Raising a lower bound a few operators at a time: 6 electrons in 6 orbitals of CuO₂⁻

CuO₂⁻, bent to 120°. It lies in the yz plane. Bond lengths in Å: Cu–O3 1.62. We keep 6 electrons in 6 localized ROHF/def2-SVP orbitals of the triplet, and freeze the other 40. Filled in the mean field: 1 = p(O3), 2 = px(O3). Half filled: 3 = px(O2), 4 = dyz(Cu) − p(O3). Empty: 5 = outer πx(Cu–O3), 6 = outer π(Cu–O3). Outer orbitals lie beyond the valence shells.

Let a_p and b_p remove an up and a down electron from orbital p, and E_pq = a_p†a_q + b_p†b_q. Then H = Σ h_pq E_pq + ½ Σ (pq|rs) (E_pq E_rs − δ_qr E_ps) is defined by these rounded integrals, with h_pq = h_qp and (pq|rs) = (qp|rs) = (rs|pq). Any others are set to zero. That can drop small repulsion integrals, apart from their mean field, which we add to h. With that and the rounding, this H is only a model of the active space. Energies are in millihartree.
h11 = −2434, h22 = −2447, h33 = −1489, h44 = −2131, h55 = −1454, h66 = −1413, h14 = 48, h16 = −474, h23 = 83, h25 = 480, h35 = −101, h46 = 122
(11|11) = 618, (11|22) = 580, (11|33) = 204, (11|44) = 381, (11|55) = 463, (11|66) = 512, (22|22) = 665, (22|33) = 201, (22|44) = 347, (22|55) = 511, (22|66) = 487, (33|33) = 750, (33|44) = 337, (33|55) = 232, (33|66) = 252, (44|44) = 902, (44|55) = 364, (44|66) = 378, (55|55) = 452, (55|66) = 422, (66|66) = 471
(12|12) = 29, (14|14) = 54, (15|15) = 13, (16|16) = 125, (23|23) = 9, (24|24) = 4, (25|25) = 135, (26|26) = 14, (34|34) = 4, (35|35) = 9, (36|36) = 3, (45|45) = 3, (46|46) = 22, (56|56) = 21
(11|14) = −68, (11|16) = 162, (11|23) = −40, (11|25) = −152, (11|35) = 27, (11|46) = −52, (22|14) = −68, (22|16) = 158, (22|23) = −49, (22|25) = −187, (22|35) = 31, (22|46) = −50, (33|14) = 24, (33|16) = −4, (33|23) = 43, (33|25) = 6, (33|35) = −53, (33|46) = 32, (44|14) = 123, (44|16) = 24, (44|25) = −7, (44|35) = 8, (44|46) = 51, (55|14) = −30, (55|16) = 105, (55|23) = −28, (55|25) = −118, (55|35) = 24, (55|46) = −31, (66|14) = −41, (66|16) = 122, (66|23) = −25, (66|25) = −114, (66|35) = 19, (66|46) = −36
(12|13) = −3, (12|15) = −9, (12|24) = −7, (12|26) = 10, (12|45) = 4, (12|56) = −18, (14|16) = −46, (14|23) = 10, (14|25) = 45, (14|35) = −4, (14|46) = 25, (15|24) = 4, (15|26) = −12, (15|56) = 5, (16|23) = −19, (16|25) = −104, (16|35) = 12, (16|46) = −34, (23|25) = 23, (23|35) = −7, (23|46) = 8, (24|26) = −3, (24|56) = 5, (25|35) = −14, (25|46) = 32, (26|45) = 3, (26|56) = −4, (35|46) = −6

E₀ is the lowest energy of this finite-basis H for N↑ = 4 up and N↓ = 2 down electrons. Write u_p = a_p†a_p and d_p = b_p†b_p for the occupations. ⟨H⟩ is linear in the moments, the expectation values of normal-ordered products, which make up the reduced density matrices (RDMs). As H is real, we can take the state to be real, so that a product and its adjoint have the same moment. Minimizing ⟨H⟩ over all values of the moments that meet a chosen set of necessary conditions is a semidefinite program, and gives a lower bound (the variational 2-RDM method, or bootstrap).

The N-representability conditions that we impose are:
- Sum rules: ⟨(N↑ − 4)X⟩ = ⟨(N↓ − 2)X⟩ = 0, where X is 1, a_p†a_q or b_p†b_q.
- Box bounds: a product of occupations has a moment between 0 and 1, and any other moment is within ±0.5.
- ⟨A†A⟩ ≥ 0 for each single operator A that is a product of one or two creators or annihilators.
- The square O†O has ⟨O†O⟩ ≥ 0 for every real combination O of the operators in a chosen basis, so that their moment matrix ⟨A†B⟩ is positive semidefinite. It has a block for each way of changing N↑ and N↓: a†a (with b†b and 1), a†b, b†a, aa, ba, bb, a†a†, a†b†, b†b†, a, b, a† and b†. Complete blocks give the P (pair), Q (hole pair) and G (particle–hole) conditions.

This H is small enough to diagonalize, so we do that first. To make a trial state, we take the main kets of the exact lowest state, and optimize and round their amplitudes. This trial state, which we don't normalize, gives an upper bound. In its kets, pq creates the singlet pair a_p†b_q† + a_q†b_p†, pp creates a_p†b_p†, and a lone p creates a_p†.
ψ = 200|11 22 3 4⟩ − 16|11 55 3 4⟩ − 13|22 66 3 4⟩ + 10|22 44 1 3⟩ + 8|16 25 3 4⟩ − 7|22 44 3 6⟩ − 7|22 46 1 3⟩ − 7|25 44 1 3⟩ − 5|11 33 2 4⟩ − 4|11 33 4 5⟩ + 4|22 66 1 3⟩ − 3|11 25 3 6⟩ − 3|11 35 2 4⟩ − 3|16 33 2 4⟩ + 3|33 44 1 2⟩ − 2|11 55 2 4⟩ − 2|11 66 3 4⟩ − 2|12 56 3 4⟩ + 2|16 22 3 4⟩ − 2|22 55 3 4⟩ + 2|55 66 3 4⟩ + |14 55 3 6⟩ + |16 22 4 5⟩ + |44 55 3 6⟩
Its energy is U ≈ −7352.133, and its correlation energy, counted from its first ket, is 47. The orbitals hold 1.97, 1.97, 1.00, 1.01, 0.02 and 0.02 electrons, each rounded separately. By the gap we mean U minus the lower bound, and by a gain or loss a rise or fall of the lower bound. We also solve with complete blocks beforehand, and use that bound and E₀ to judge our progress and decide when to stop.

We start from the 216 operators that come nearest to annihilating ψ, and add 10 by a quick search that, after each solve, takes the candidate with the highest estimated gain per operator. That gives this basis:
Block a†a: all but the constant, u1, u2, u3, u4, a5†a4, a6†a1, a6†a2, a6†a3, a6†a4, d1, d2, b3†b1, b4†b1, b4†b2, b5†b1 and b6†b2
Block a†b: all but a5†b1
Block b†a: all but b3†a1, b3†a2, b3†a3, b3†a4, b4†a1, b4†a2, b4†a3, b4†a4, b5†a1, b5†a2, b5†a3, b5†a4, b6†a1, b6†a2, b6†a3 and b6†a4
Block aa: all but a2a1, a3a1, a4a1, a3a2, a4a2 and a4a3
Block ba: all but b1a1, b2a1, b1a2, b2a2, b1a3, b2a3, b1a4 and b2a4
Block bb: all but b2b1
Block a†a†: all but a5†a6†
Block a†b†: all but a5†b3†, a5†b4†, a5†b5†, a5†b6†, a6†b3†, a6†b4† and a6†b5†
Block b†b†: all but b3†b4†, b3†b5†, b3†b6†, b4†b5†, b4†b6† and b5†b6†
Block a: a5, a6
Block b: all but b1 and b2
Block a†: all but a5† and a6†
Block b†: b1†, b2†
The bound is then −7386.3.

At each step we look for single operators or small groups that would rule out the current minimizer, and shortlist them, mainly by cheap estimates that use ψ. We try each candidate by solving again, and keep the one that raises the bound most per operator. Those that we show or work through are picked afterwards: the winner, and a sample that favours large gains and violations. Choices are made before rounding, and ties or very near ties are broken arbitrarily. Gains, losses and computed bounds follow from the rounded gaps, so a very small gain or loss shows as zero. Moments, matrix entries, weights and other diagnostics are each rounded from unrounded values, so they can disagree in the last digits, or show as zero when small. Numbers are computed in floating point unless they are called proved. Proved bounds are rounded outwards, and the windows between them come from the printed numbers, as do percentages. By the minimizer we mean the optimal moments, taken near their analytic centre if they aren't unique.

The dual solution is a certificate: it writes ⟨H⟩ as the bound plus nonnegative terms, such as weighted squares. A term's slack is its value in ψ, so the slacks add up to the gap and show where the bound, or ψ, falls short. In a tight certificate, an operator's square can therefore have a large weight only if the operator nearly annihilates ψ. A certificate's split into squares isn't unique, so squares that we quote in different places can come from different splits. If a square averages to −v at the minimizer, forcing it up to zero should raise the bound by about kv²/2, where k is its stiffness. A new operator often gains more than that, since it allows other squares too. One extra solve gives the stiffness of every square: 1/k = gᵀ(∇²Φ)⁻¹g, where g is the gradient of that average with respect to the independent moments, and Φ = −μ Σ log det is the interior-point solver's barrier, summed over the blocks and scalar inequalities, at the central path's point with μ = gap/200.

Step 1. The gap is 34.2. We try 29 candidates, and show 6.
Terms with most slack, taking at most one from each block: the square of a1†a6 − 0.66 a2†a5 − 0.61 b2†b5 + 0.6 b1†b6 + … with weight 285 has 18; the square of a1†b4 − 0.67 a1†b6 − 0.51 a4†b4 + 0.32 a6†b6 + … with weight 226 has 3.8.
The off-diagonal moments that lower the minimizer's energy most, relative to ψ, are ⟨d1a1†a6⟩ = −0.06 (0.01 in ψ; coefficient 324 in ⟨H⟩, counting every term with this moment), ⟨u2a1†a6⟩ = −0.04 (0.01 in ψ; coefficient 296 in ⟨H⟩), ⟨d2a1†a6⟩ = −0.04 (0.01 in ψ; coefficient 316 in ⟨H⟩) and ⟨u2b2†b5⟩ = 0.05 (0.01 in ψ; coefficient −374 in ⟨H⟩).
add | lowest eigenvector of the enlarged matrix | eigenvalue −v | eigenvector's square in ψ | k | kv²/2 | gain
u2 | 0.6 b1†b4 − 0.4 a1†a6 + 0.3 b2†b5 − 0.2 u2 + … | −0.024 | 0.042 | 2900 | 0.8 | 3.2
u3 | 0.6 b1†b4 − 0.4 a1†a6 + 0.3 b2†b5 − 0.2 u3 + … | −0.022 | 0.042 | 2700 | 0.7 | 2.8
b4†b1 | 0.7 a2†a5 + 0.5 b2†b5 − 0.3 a1†a6 + 0.3 b4†b1 + … | −0.063 | 0.042 | 2300 | 4.6 | 14.9
a5†b1 | 0.9 a2†b4 + 0.3 a1†b5 − 0.3 a2†b6 − 0.2 a5†b1 + … | −0.045 | 0.028 | 1400 | 1.4 | 4.5
b4†a1, b6†a1 | 0.7 b1†a6 + 0.4 b4†a6 − 0.3 b1†a1 + 0.3 b1†a4 + … | −0.0033 | 0.0068 | 1700 | <0.1 | 0.1
b1a2 | 0.9 b4a5 − 0.3 b6a5 + 0.2 b1a2 − 0.2 b4a2 + … | −0.031 | 0.024 | 1100 | 0.5 | 1.1
We keep b4†b1, which moves an electron from p(O3) to dyz(Cu) − p(O3).

Step 2. The gap is 19.33. We try 30 candidates, and show 9.
Slack in each block or other part of the certificate, leaving out any that rounds to zero: a†a 12.2, a†b 3.5, ba 1.2, bb 0.1, a†a† 0.9, a†b† 1.4.
Terms with most slack: the square of a1†a6 − 0.7 a2†a5 − 0.65 b2†b5 + 0.61 b1†b6 + … with weight 386 has 9.7.
The minimizer has ⟨a2†b2†b5a5⟩ = −0.101 (−0.079 in ψ; coefficient 270 in ⟨H⟩) and ⟨a1†b1†b6a6⟩ = −0.088 (−0.064 in ψ; coefficient 250 in ⟨H⟩). For A = b1†b6, B = b2†b5, C = a5†a2 and D = a6†a1,
⟨A†A⟩ = ⟨d6⟩ − ⟨d1d6⟩ = 0.0136
⟨A†B⟩ = −⟨b1†b5†b6b2⟩ = −0.0075, ⟨B†B⟩ = ⟨d5⟩ − ⟨d2d5⟩ = 0.0174
⟨A†C⟩ = ⟨a2†b1†b6a5⟩ = 0.064, ⟨B†C⟩ = ⟨a2†b2†b5a5⟩ = −0.101, ⟨C†C⟩ = ⟨u2⟩ − ⟨u2u5⟩ = 0.98
⟨A†D⟩ = ⟨a1†b1†b6a6⟩ = −0.088, ⟨B†D⟩ = ⟨a1†b2†b5a6⟩ = 0.072, ⟨C†D⟩ = −⟨a1†a5†a6a2⟩ = −0.015, ⟨D†D⟩ = ⟨u1⟩ − ⟨u1u6⟩ = 0.97
So O = A − B − 0.2C + 0.16D has ⟨O†O⟩ = −0.0062, against 0.015 in ψ.
Adding a6†a1 would give the enlarged matrix the lowest eigenvalue −0.015, whose eigenvector's square has stiffness 24000, which suggests a gain of 2.7. It gains 7.53.
Other candidates:
add | eigenvector | −v | in ψ | k | kv²/2 | gain
u1 | 0.4 b1†b4 − 0.4 a1†a6 + 0.4 a2†a5 − 0.2 u1 + … | −0.024 | 0.028 | 3100 | 0.89 | 2.09
u2, a6†a1 | 0.5 b1†b6 − 0.5 b2†b5 − 0.4 a2†a5 − 0.4 b1†b4 + … | −0.036 | 0.020 | 3700 | 2.4 | 11.14
a6†a2 | 0.8 a1†a5 − 0.3 b1†b2 − 0.3 b1†b5 + 0.08 a6†a2 + … | −0.0038 | 0.0030 | 6500 | 0.05 | 0.37
d2 | 0.4 a1†a6 − 0.4 b1†b4 − 0.4 a2†a5 + 0.2 d2 + … | −0.023 | 0.026 | 3500 | 0.93 | 2.10
a5†b1 | 0.7 a1†b5 − 0.4 a2†b6 + 0.3 a5†b4 − 0.1 a5†b1 + … | −0.012 | 0.0081 | 4500 | 0.32 | 1.68
b1a1, b2a2 | 0.7 b5a5 + 0.6 b6a6 − 0.2 b4a1 + 0.2 b6a1 + … | −0.013 | 0.010 | 8400 | 0.71 | 1.32
a5†a6† | 0.9 a1†a2† + 0.2 a2†a4† + 0.1 a2†a6† + 0.07 a5†a6† + … | −0.0040 | 0.0011 | 38000 | 0.30 | 0.88
a5†b5† | 0.7 a1†b1† + 0.7 a2†b2† + 0.2 a4†b1† + 0.1 a5†b5† + … | −0.0094 | 0.0062 | 360 | 0.02 | 0.86
We keep a6†a1, which moves an electron from p(O3) to outer π(Cu–O3).

Step 3. The gap is 11.80. We try 30 candidates, and show 8.
Terms with most slack: the square of a1†a6 − 0.95 b2†b5 − 0.95 a2†a5 + 0.85 b1†b6 + … with weight 238 has 3.3; the square of a2†b6 − 0.93 a2†b4 + 0.78 a4†b5 + 0.5 a5†b4 + … with weight 74 has 1.0.
The minimizer has ⟨a1†b1†b5a5⟩ = −0.054 (−0.01 in ψ; coefficient 26 in ⟨H⟩), ⟨d5a2†a5⟩ = −0.0072 (−0.001 in ψ; coefficient −236 in ⟨H⟩), ⟨a1†b1†b6a6⟩ = −0.076 (−0.064 in ψ; coefficient 250 in ⟨H⟩), ⟨u1d1⟩ = 0.97, ⟨u2d5⟩ = 0.008, ⟨u5d5⟩ = 0.0092, ⟨u6d6⟩ = 0.0052, ⟨a1†b1†b5a2⟩ = 0.000, ⟨a2†b5†b6a6⟩ = −0.0007 and ⟨a5†b5†b6a6⟩ = 0.0017. For O = b6a6 + 0.7 b5a5 + 0.5 b5a2 + 0.1 b1a1,
⟨O†O⟩ = ⟨u6d6⟩ + 0.49⟨u5d5⟩ + 0.25⟨u2d5⟩ + 0.01⟨u1d1⟩ + 1.4⟨a5†b5†b6a6⟩ + ⟨a2†b5†b6a6⟩ + 0.2⟨a1†b1†b6a6⟩ + 0.7⟨d5a2†a5⟩ + 0.14⟨a1†b1†b5a5⟩ + 0.1⟨a1†b1†b5a2⟩ = 0.0214 (diagonal) − 0.0261 (cross terms) = −0.0047, against 0.0058 in ψ.
Adding b1a1 would give eigenvalue −0.0046 and stiffness 12000, so we expect 0.13. It gains 0.42.
Other candidates:
add | eigenvector | −v | in ψ | k | kv²/2 | gain
1 | 0.4 b1†b6 − 0.4 b2†b5 − 0.4 a2†a5 + 0.2 + … | −0.032 | 0.023 | 3100 | 1.6 | 3.47
u2 | 0.4 b1†b6 − 0.4 b2†b5 − 0.4 a2†a5 + 0.2 u2 + … | −0.033 | 0.025 | 2900 | 1.6 | 3.61
d1 | 0.4 b1†b6 − 0.4 b2†b5 − 0.4 a2†a5 + 0.2 d1 + … | −0.032 | 0.024 | 2800 | 1.4 | 3.35
d2 | 0.4 b1†b6 − 0.4 b2†b5 − 0.4 a2†a5 + 0.2 d2 + … | −0.033 | 0.024 | 2900 | 1.6 | 3.55
a5†b1 | 0.7 a1†b5 − 0.4 a2†b6 + 0.3 a5†b4 − 0.1 a5†b1 + … | −0.0093 | 0.0070 | 4000 | 0.17 | 1.49
b3†a1, b5†a1, b6†a2 | 0.6 b1†a5 − 0.6 b2†a6 − 0.3 b1†a2 − 0.3 b4†a5 + … | −0.0017 | 0.0058 | 5000 | 0.01 | 0.03
b1a1, b2a2 | 0.7 b5a5 + 0.5 b6a6 + 0.3 b6a1 − 0.2 b4a1 + … | −0.011 | 0.0086 | 8600 | 0.52 | 1.14
We keep u2, which counts the up electrons in px(O3).

Step 4. The gap is 8.19. We try 29 candidates.
Terms with most slack: the square of b1†b6 − 0.99 a2†a5 + 0.95 a1†a6 − 0.94 b2†b5 + … with weight 232 has 2.4; the square of a2†b6 − 0.82 a2†b4 − 0.48 a2†b1 + 0.45 a5†b4 + … with weight 106 has 1.0; the square of a1†a2† − 0.73 a4†a5† − 0.54 a1†a5† + 0.3 a2†a4† + … with weight 138 has 0.6.
As a check, we then solve for each operator not yet in block a†a, with these gains: the constant → 0.94; u1 → 0.41; u3 → 0.99; u4 → 1.38; a5†a4 → 0.06; a6†a2 → 0.39; a6†a3 → 0.01; a6†a4 → 1.30; d1 → 0.85; d2 → 0.30; b3†b1 → 0.01; b4†b2 → 0.20; b5†b1 → 0.68; b6†b2 → 0.37.
And for each not yet in block a†b: a5†b1 → 2.07.
And for each not yet in block ba: b1a1 → 0.21; b2a1 → 0.01; b1a2 → 0.04; b2a2 → 0.07; b1a3 → 0.00; b2a3 → 0.01; b1a4 → 0.00; b2a4 → 0.00.
And for each not yet in block a†b†: a5†b3† → 0.02; a5†b4† → 0.04; a5†b5† → 1.53; a5†b6† → 0.02; a6†b3† → 0.00; a6†b4† → 0.07; a6†b5† → 0.08.
The best of these is also the best of our candidates. We keep a5†b1, which moves an electron from p(O3) to outer πx(Cu–O3) and flips its spin. To see why a2†b6 and a5†b1 go together, note that a2†b6|16 25 3 4⟩ = −a5†b1|11 22 3 4⟩ and a2†b6|12 56 3 4⟩ = a5†b1|11 22 3 4⟩. In ψ, |16 25 3 4⟩, |12 56 3 4⟩ and |11 22 3 4⟩ have amplitudes 8, −2 and 200, so they cancel in a2†b6 + 0.05 a5†b1. Its square averages to 0.00016 in ψ, against 0.0026 for a2†b6 alone. The new certificate has a5†b1 in the square of a2†b6 − 0.64 a1†b5 − 0.54 a2†b4 + 0.1 a5†b1 + …, with weight 197, and its cross terms with a5†b1 supply all of the coefficient 26 of ⟨a1†b1†b5a5⟩ in ⟨H⟩.

Step 5. The gap is 6.12. We try 29 candidates, and show 9.
Terms with most slack: the square of a2†a5 − 0.96 a1†a6 − 0.92 b1†b6 + 0.88 b2†b5 + … with weight 243 has 1.9; the square of a1†a2† − 0.8 a4†a5† − 0.63 a1†a5† + 0.24 a2†a4† + … with weight 118 has 0.6.
The minimizer has ⟨u1a2†a5⟩ = 0.006 (−0.005 in ψ; coefficient −286 in ⟨H⟩) and ⟨u1u2⟩ = 0.974 (0.979 in ψ). For A = a1†a2†, B = a1†a5† and C = a5†a6†,
⟨A†A⟩ = 1 − ⟨u1⟩ − ⟨u2⟩ + ⟨u1u2⟩ = 0.0013
⟨A†B⟩ = −⟨a2†a5⟩ + ⟨u1a2†a5⟩ = 0.0030, ⟨B†B⟩ = 1 − ⟨u1⟩ − ⟨u5⟩ + ⟨u1u5⟩ = 0.009
⟨A†C⟩ = ⟨a1†a2†a6a5⟩ = −0.039, ⟨B†C⟩ = ⟨a1†a6⟩ − ⟨u5a1†a6⟩ = 0.017, ⟨C†C⟩ = 1 − ⟨u5⟩ − ⟨u6⟩ + ⟨u5u6⟩ = 0.97
So O = A − 0.4B + 0.05C has ⟨O†O⟩ = −0.0018, against 0.0010 in ψ.
Adding a5†a6† would give eigenvalue −0.0020 and stiffness 110000, so we expect 0.22. It gains 0.43.
Other candidates:
add | eigenvector | −v | in ψ | k | kv²/2 | gain
1 | 0.4 a1†a6 + 0.4 u2 − 0.4 b2†b5 − 0.4 + … | −0.0018 | 0.00077 | 170000 | 0.28 | 0.68
u4 | 0.4 u2 − 0.4 u4 − 0.4 b2†b5 + 0.3 a1†a6 + … | −0.0033 | 0.0012 | 55000 | 0.30 | 1.08
a6†a4 | 0.7 b1†b4 + 0.5 a2†a5 + 0.3 b2†b5 + 0.08 a6†a4 + … | −0.0051 | 0.0026 | 21000 | 0.27 | 1.33
d2 | 0.7 a2†a5 − 0.3 d2 + 0.3 u2 − 0.3 d3 + … | −0.0021 | 0.00081 | 36000 | 0.08 | 0.32
b4†b2 | 0.7 b1†b3 − 0.3 b1†b2 − 0.3 b4†b5 − 0.04 b4†b2 + … | −0.00057 | 0.0010 | 15000 | <0.01 | 0.03
b1a1, b2a2 | 0.7 b5a5 + 0.7 b6a6 − 0.1 b4a4 + 0.08 b2a2 + … | −0.0024 | 0.00090 | 22000 | 0.06 | 0.14
a5†b4† | 0.6 a5†b1† + 0.4 a2†b1† + 0.4 a2†b6† + 0.05 a5†b4† + … | −0.0017 | 0.0035 | 9900 | 0.01 | 0.05
a5†b5† | 0.8 a2†b2† − 0.4 a5†b2† + 0.4 a1†b1† + 0.09 a5†b5† + … | −0.0059 | 0.0014 | 42000 | 0.73 | 0.57
We keep a6†a4, which moves an electron from dyz(Cu) − p(O3) to outer π(Cu–O3).

Step 6. The gap is 4.79. We try 30 candidates, and show 6.
Slack by part: a†a 2.22, a†b 1.24, ba 0.26, bb 0.14, a†a† 0.61, a†b† 0.32.
The minimizer has ⟨d2a2†a5⟩ = 0.013 (−0.003 in ψ; coefficient −374 in ⟨H⟩) and ⟨u2d2⟩ = 0.971 (0.980 in ψ). For A = a2†b2†, B = a5†b2† and C = a5†b5†,
⟨A†A⟩ = 1 − ⟨u2⟩ − ⟨d2⟩ + ⟨u2d2⟩ = 0.0080
⟨A†B⟩ = −⟨a2†a5⟩ + ⟨d2a2†a5⟩ = 0.0075, ⟨B†B⟩ = 1 − ⟨u5⟩ − ⟨d2⟩ + ⟨u5d2⟩ = 0.010
⟨A†C⟩ = ⟨a2†b2†b5a5⟩ = −0.093, ⟨B†C⟩ = −⟨b2†b5⟩ + ⟨u5b2†b5⟩ = −0.005, ⟨C†C⟩ = 1 − ⟨u5⟩ − ⟨d5⟩ + ⟨u5d5⟩ = 0.97
So O = A − 0.5B + 0.1C has ⟨O†O⟩ = −0.0054, against 0.0020 in ψ.
Adding a5†b5† would give eigenvalue −0.0056 and stiffness 44000, so we expect 0.69. It gains 0.54.
Other candidates:
add | eigenvector | −v | in ψ | k | kv²/2 | gain
u4 | 0.4 u2 − 0.4 u4 − 0.3 b2†b5 − 0.3 d4 + … | −0.0034 | 0.00072 | 63000 | 0.36 | 1.09
b5†a2 | 0.8 b2†a5 + 0.4 b2†a2 − 0.4 b1†a6 − 0.08 b5†a2 + … | −0.0043 | 0.0017 | 5200 | 0.05 | 0.10
b1a1, b2a2 | 0.8 b5a5 + 0.6 b6a6 + 0.1 b5a2 − 0.1 b4a4 + … | −0.0032 | 0.0010 | 19000 | 0.10 | 0.16
a5†a6† | 0.9 a1†a2† − 0.5 a1†a5† + 0.2 a2†a6† + 0.05 a5†a6† + … | −0.0020 | 0.00073 | 160000 | 0.32 | 0.37
a6†b4† | 0.5 a4†b1† − 0.4 a1†b1† − 0.4 a1†b6† + 0.07 a6†b4† + … | −0.0020 | 0.0017 | 14000 | 0.03 | 0.09
We keep u4, which counts the up electrons in dyz(Cu) − p(O3). Note that u2|11 22 3 4⟩ = u4|11 22 3 4⟩. So this ket of ψ is annihilated by u2 − u4. Its square averages to 0.014 in ψ, against 1.0 for u2 alone. The new certificate has u4 in the square of a2†a5 + 0.65 b2†b5 − 0.64 a1†a6 − 0.49 u2 + 0.46 u4 + …, with weight 271.

Step 7. The gap is 3.70. We try 30 candidates, and show 7.
Terms with most slack: the square of a2†a5 − 0.98 a1†a6 + 0.96 b2†b5 − 0.95 b1†b6 + … with weight 239 has 0.9; the square of a2†b5 − 0.82 a1†b6 + 0.65 a1†b4 + 0.41 a1†b1 + … with weight 131 has 0.25.
The minimizer has ⟨u1u2⟩ = 0.975 (0.979 in ψ) and ⟨u1a2†a5⟩ = 0.003 (−0.005 in ψ; coefficient −286 in ⟨H⟩). For A = a1†a2†, B = a1†a5† and C = a5†a6†,
⟨A†A⟩ = 1 − ⟨u1⟩ − ⟨u2⟩ + ⟨u1u2⟩ = 0.00114
⟨A†B⟩ = −⟨a2†a5⟩ + ⟨u1a2†a5⟩ = 0.0012, ⟨B†B⟩ = 1 − ⟨u1⟩ − ⟨u5⟩ + ⟨u1u5⟩ = 0.009
⟨A†C⟩ = ⟨a1†a2†a6a5⟩ = −0.038, ⟨B†C⟩ = ⟨a1†a6⟩ − ⟨u5a1†a6⟩ = 0.016, ⟨C†C⟩ = 1 − ⟨u5⟩ − ⟨u6⟩ + ⟨u5u6⟩ = 0.97
So O = A − 0.2B + 0.04C has ⟨O†O⟩ = −0.00072, against 0.00027 in ψ.
Adding a5†a6† would give eigenvalue −0.00091 and stiffness 180000, so we expect 0.07. It gains 0.06.
Other candidates:
add | eigenvector | −v | in ψ | k | kv²/2 | gain
d1 | 0.7 a2†a5 + 0.4 d1 − 0.3 u2 + 0.3 d6 + … | −0.0023 | 0.00055 | 34000 | 0.09 | 0.20
d2 | 0.7 a2†a5 − 0.4 d2 + 0.3 u4 − 0.3 d5 + … | −0.0025 | 0.00070 | 38000 | 0.12 | 0.20
b5†a2 | 0.8 b2†a5 − 0.4 b1†a6 + 0.3 b2†a2 − 0.08 b5†a2 + … | −0.0044 | 0.0017 | 6500 | 0.06 | 0.13
a5†b4† | 0.6 a5†b1† + 0.5 a2†b6† − 0.3 a2†b4† + 0.04 a5†b4† + … | −0.00055 | 0.0024 | 28000 | <0.01 | 0.02
a5†b5† | 0.8 a2†b2† + 0.4 a1†b1† − 0.4 a5†b2† + 0.08 a5†b5† + … | −0.0044 | 0.0010 | 37000 | 0.36 | 0.36
a6†b4† | 0.6 a4†b1† − 0.5 a1†b1† − 0.3 a1†b6† + 0.06 a6†b4† + … | −0.0019 | 0.0013 | 21000 | 0.04 | 0.11
We keep a5†b5†, which puts a pair into outer πx(Cu–O3). Note that a2†b2†|11 55 3 4⟩ = a5†b5†|11 22 3 4⟩. These kets have amplitudes −16 and 200 in ψ, so they cancel in a2†b2† + 0.08 a5†b5†. Its square averages to 0.00056 in ψ, against 0.0069 for a2†b2† alone.

Step 8. The gap is 3.34. We try 29 candidates, and show 8.
Slack by part: a†a 1.90, a†b 0.72, ba 0.20, bb 0.13, a†a† 0.19, a†b† 0.20.
The minimizer has ⟨d2d6⟩ = 0.0090 (0.0075 in ψ) and ⟨a2†b1†b5a6⟩ = 0.025 (0.010 in ψ; coefficient −24 in ⟨H⟩). For A = b2†b6, B = a2†a6, C = b5†b1 and D = a5†a1,
⟨A†A⟩ = ⟨d6⟩ − ⟨d2d6⟩ = 0.0020
⟨A†B⟩ = ⟨a2†b6†b2a6⟩ = −0.00094, ⟨B†B⟩ = ⟨u6⟩ − ⟨u2u6⟩ = 0.0024
⟨A†C⟩ = ⟨b1†b2†b6b5⟩ = −0.0413, ⟨B†C⟩ = ⟨a2†b1†b5a6⟩ = 0.025, ⟨C†C⟩ = ⟨d1⟩ − ⟨d1d5⟩ = 0.97
⟨A†D⟩ = ⟨a1†b2†b6a5⟩ = 0.022, ⟨B†D⟩ = ⟨a1†a2†a6a5⟩ = −0.037, ⟨C†D⟩ = ⟨a1†b5†b1a5⟩ = 0.00, ⟨D†D⟩ = ⟨u1⟩ − ⟨u1u5⟩ = 0.97
So O = A − 0.7B + 0.06C − 0.05D has ⟨O†O⟩ = −0.0014, against 0.00090 in ψ.
Adding b5†b1 would give eigenvalue −0.0017 and stiffness 43000, so we expect 0.06. It gains 0.11.
Other candidates:
add | eigenvector | −v | in ψ | k | kv²/2 | gain
1 | 0.4 b2†b5 + 0.3 u5 + 0.3 a4†a6 − 0.5 + … | −0.00024 | 0.00047 | 300000 | 0.01 | 0.04
u1 | 0.4 b2†b5 − 0.4 u1 + 0.3 a2†a5 + 0.3 u4 + … | −0.00089 | 0.00085 | 140000 | 0.06 | 0.18
b6†b2 | 0.5 a2†a6 + 0.5 b1†b5 − 0.4 a1†a5 + 0.04 b6†b2 + … | −0.00052 | 0.0016 | 47000 | 0.01 | 0.02
b5†a2 | 0.8 b2†a5 − 0.5 b1†a6 + 0.3 b1†a1 − 0.08 b5†a2 + … | −0.0022 | 0.0019 | 6600 | 0.02 | 0.03
b2a2 | 0.8 b5a5 + 0.3 b6a6 + 0.3 b4a1 + 0.09 b2a2 + … | −0.0020 | 0.00074 | 33000 | 0.07 | 0.10
a5†a6† | 0.9 a1†a2† − 0.4 a1†a5† + 0.2 a2†a6† + 0.04 a5†a6† + … | −0.00091 | 0.00026 | 200000 | 0.08 | 0.07
a6†b5† | 0.8 a1†b2† + 0.5 a2†b1† − 0.3 a5†b1† − 0.06 a6†b5† + … | −0.0012 | 0.0014 | 35000 | 0.03 | 0.06
We keep u1, which counts the up electrons in p(O3). Note that u1|11 22 3 4⟩ = u4|11 22 3 4⟩. So this ket of ψ is annihilated by u1 − u4. Its square averages to 0.012 in ψ, against 1.0 for u1 alone. The new certificate has u1 in the square of a2†a5 + 0.93 d4 + 0.9 a4†a6 + 0.69 u4 − 0.56 u1 + …, with weight 108.

Step 9. The gap is 3.16. We try 29 candidates, and show 9.
add | eigenvector | −v | in ψ | k | kv²/2 | gain
1 | 0.3 a1†a6 + 0.3 b1†b6 + 0.3 u1 − 0.5 + … | −0.00015 | 0.00037 | 1800000 | 0.02 | 0.14
a6†a2, b5†b1, b6†b2 | 0.5 b2†b6 − 0.5 b1†b5 − 0.5 a2†a6 + 0.4 a1†a5 + … | −0.0028 | 0.0011 | 42000 | 0.16 | 0.37
d1 | 0.4 u2 + 0.4 u5 − 0.4 d1 − 0.4 d6 + … | −0.00065 | 0.00036 | 71000 | 0.01 | 0.10
d2 | 0.4 d2 + 0.4 d5 − 0.3 u6 − 0.3 u1 + … | −0.00083 | 0.00038 | 52000 | 0.02 | 0.10
b5†a2 | 0.7 b2†a5 − 0.5 b1†a6 + 0.3 b1†a1 − 0.07 b5†a2 + … | −0.0020 | 0.0016 | 7700 | 0.02 | 0.04
b5†a2, b6†a1 | 0.7 b2†a5 − 0.6 b1†a6 + 0.2 b1†a1 + 0.1 b2†a2 + … | −0.0045 | 0.0014 | 5600 | 0.06 | 0.14
b1a1, b2a2 | 0.7 b5a5 + 0.6 b6a6 + 0.2 b3a5 − 0.2 b4a6 + … | −0.0031 | 0.00062 | 21000 | 0.10 | 0.20
a5†b4†, a5†b6†, a6†b5† | 0.7 a2†b1† + 0.7 a1†b2† − 0.2 a4†b2† + 0.1 a6†b2† + … | −0.0037 | 0.00079 | 30000 | 0.21 | 0.29
a5†b6†, a6†b5† | 0.7 a1†b2† + 0.7 a2†b1† − 0.2 a4†b2† − 0.2 a5†b1† + … | −0.0028 | 0.0010 | 34000 | 0.13 | 0.24
We keep the constant.

Step 10. The gap is 3.02. We try 30 candidates, and show 7.
add | eigenvector | −v | in ψ | k | kv²/2 | gain
a6†a2, b5†b1, b6†b2 | 0.5 b2†b6 − 0.5 b1†b5 − 0.4 a2†a6 + 0.4 a1†a5 + … | −0.0029 | 0.0012 | 42000 | 0.18 | 0.36
b5†b1 | 0.6 b2†b6 − 0.5 b2†b4 − 0.5 a2†a6 + 0.06 b5†b1 + … | −0.0018 | 0.00065 | 49000 | 0.08 | 0.15
b6†b2 | 0.5 b1†b5 + 0.5 a2†a6 − 0.3 b4†b3 + 0.04 b6†b2 + … | −0.00068 | 0.0016 | 43000 | 0.01 | 0.03
b5†a2 | 0.8 b2†a5 − 0.5 b1†a6 + 0.3 b1†a1 − 0.07 b5†a2 + … | −0.0019 | 0.0016 | 9300 | 0.02 | 0.04
b5†a2, b6†a1 | 0.7 b2†a5 − 0.6 b1†a6 + 0.2 b1†a1 + 0.1 b2†a2 + … | −0.0044 | 0.0014 | 6800 | 0.07 | 0.15
a5†b4†, a5†b6†, a6†b5† | 0.7 a2†b1† + 0.6 a1†b2† − 0.2 a4†b2† + 0.1 a6†b2† + … | −0.0034 | 0.00067 | 31000 | 0.18 | 0.27
a5†b6† | 0.6 a2†b1† − 0.4 a4†b2† + 0.4 a6†b2† − 0.04 a5†b6† + … | −0.00061 | 0.00094 | 72000 | 0.01 | 0.06
We keep b5†b1, which moves an electron from p(O3) to outer πx(Cu–O3). Note that b2†b6|16 25 3 4⟩ = −b5†b1|11 22 3 4⟩. These kets have amplitudes 8 and 200 in ψ, so they cancel in b2†b6 + 0.04 b5†b1. Its square averages to 0.00048 in ψ, against 0.0021 for b2†b6 alone.

Step 11. The gap is 2.874. We try 29 candidates, and show 9.
add | eigenvector | −v | in ψ | k | kv²/2 | gain
a6†a2, b4†b2, b6†b2 | 0.6 b1†b5 − 0.5 a1†a5 + 0.4 a2†a6 + 0.3 b1†b3 + … | −0.0025 | 0.0010 | 34000 | 0.11 | 0.321
a6†a2, b6†b2 | 0.6 a1†a5 − 0.5 b1†b5 − 0.4 a2†a6 + 0.3 b2†b6 + … | −0.0018 | 0.0011 | 46000 | 0.075 | 0.219
d1 | 0.4 d1 + 0.4 d6 − 0.3 u2 − 0.3 u5 + … | −0.00044 | 0.00031 | 72000 | 0.007 | 0.039
d2 | 0.4 d2 + 0.4 d5 − 0.3 u6 − 0.3 a4†a6 + … | −0.00050 | 0.00034 | 61000 | 0.008 | 0.039
b1a1, b2a2 | 0.7 b5a5 + 0.6 b6a6 − 0.2 b4a6 + 0.2 b3a5 + … | −0.0038 | 0.00077 | 21000 | 0.15 | 0.227
b2a2 | 0.8 b5a5 + 0.3 b4a1 + 0.3 b6a6 + 0.08 b2a2 + … | −0.0019 | 0.00081 | 33000 | 0.060 | 0.090
a5†a6† | 0.7 a1†a2† − 0.4 a1†a5† + 0.4 a2†a6† + 0.04 a5†a6† + … | −0.00029 | 0.00032 | 110000 | 0.005 | 0.012
a5†b6†, a6†b5† | 0.7 a1†b2† + 0.6 a2†b1† − 0.3 a5†b1† − 0.2 a4†b2† + … | −0.0016 | 0.00061 | 53000 | 0.068 | 0.132
a6†b4† | 0.5 a4†b1† − 0.5 a1†b1† − 0.5 a2†b2† + 0.06 a6†b4† + … | −0.0013 | 0.00061 | 31000 | 0.026 | 0.062
We keep b1a1 and b2a2.

In tables, O combines the new operators, and perhaps some already in the basis, so that its square has a negative average at the minimizer.

Steps 12 to 14, showing only what we keep:
step | gap | add | O | ⟨O†O⟩ | in ψ | gain
12 | 2.647 | b5†a2, b6†a1 | b2†a5 − 0.9 b1†a6 − 0.1 b5†a2 + 0.1 b6†a1 | −0.0055 | 0.0042 | 0.174
13 | 2.473 | a6†b4† | a1†b1† − a4†b1† + 0.8 a2†b2† + 0.1 a5†b5† − 0.1 a6†b4† + 0.1 a6†b6† | −0.0035 | 0.0019 | 0.168
14 | 2.305 | b4†a1, b4†a4 | b1†a6 − 0.7 b2†a5 − 0.08 b6†a1 + 0.07 b5†a2 + 0.05 b4†a1 − 0.05 b4†a4 | −0.0018 | 0.0014 | 0.104

With 17 operators added, the bound is −7354.334 and the gap is 2.201. We stop here, because little is left to gain in this way.

To judge what completing one block would gain, we can add up kv²/2 over the negative eigenvectors that it would have at the last minimizer:
block | lowest eigenvalue | Σ kv²/2 | gain
a†a | −0.0013 | 0.075 | 0.239
b†a | −0.0010 | 0.026 | 0.067
aa | 0.0006 | 0 | 0.000
ba | −0.00058 | 0.015 | 0.056
bb | −0.00079 | 0.011 | 0.028
a†a† | −0.00060 | 0.018 | 0.036
a†b† | −0.0015 | 0.058 | 0.118
b†b† | −0.000043 | <0.001 | 0.000
Completing every block, which gives all of P, Q and G, would leave a gap of 1.685. Adding the T1 and T2 conditions as well, ⟨O†O + OO†⟩ ≥ 0 for every cubic O, would leave 0.726.

To see which of the first 13 choices still matter, we take each out of the final basis in turn:
operators | gain when added | loss if removed now
b4†b1 | 14.9 | 5.78
a6†a1 | 7.53 | 8.66
u2 | 3.61 | 0.786
a5†b1 | 2.07 | 0.131
a6†a4 | 1.33 | 1.41
u4 | 1.09 | 0.008
a5†b5† | 0.36 | 0.436
u1 | 0.18 | 0.368
1 | 0.14 | 0.202
b5†b1 | 0.15 | 0.078
b1a1, b2a2 | 0.227 | 0.415
b5†a2, b6†a1 | 0.174 | 0.364
a6†b4† | 0.168 | 0.121

The sum-of-squares certificate for the conditions that we chose, rounded to rational numbers and verified in exact arithmetic, proves E₀ ≥ −7354.335. These are some of its main squares:
weight | operator | slack
456 | b2†b5 + 0.51 a2†a5 − 0.41 u2 + 0.72 + … | 0.46
380 | a1†a6 + 0.75 b1†b6 − 0.31 a2†a5 − 0.54 + … | 0.37
287 | a2†a5 − 0.33 u5 − 0.27 u2 + 0.62 + … | 0.12
164 | a1†b6 − 0.5 a2†b5 − 0.22 a4†b6 + 0.18 a6†b4 + … | 0.02
113 | b1†b6 + 0.27 b5†b3 − 0.26 b1†b4 + 0.25 a3†a5 + … | 0.07
77 | b5†b6 + 0.73 a5†a6 + 0.73 a1†a2 − 0.7 a2†a1 + … | 0.10
Since b2†b5 takes an electron from the nearly empty outer πx(Cu–O3), it nearly annihilates ψ, and its square averages to only 0.012 there.

With the trial state, we have proved −7354.335 ≤ E₀ ≤ −7352.133, a window of 2.202, or 4.7% of ψ's correlation energy. Our earlier diagonalization gave E₀ ≈ −7352.800, so the lower bound is off by 1.535 and the upper by 0.667.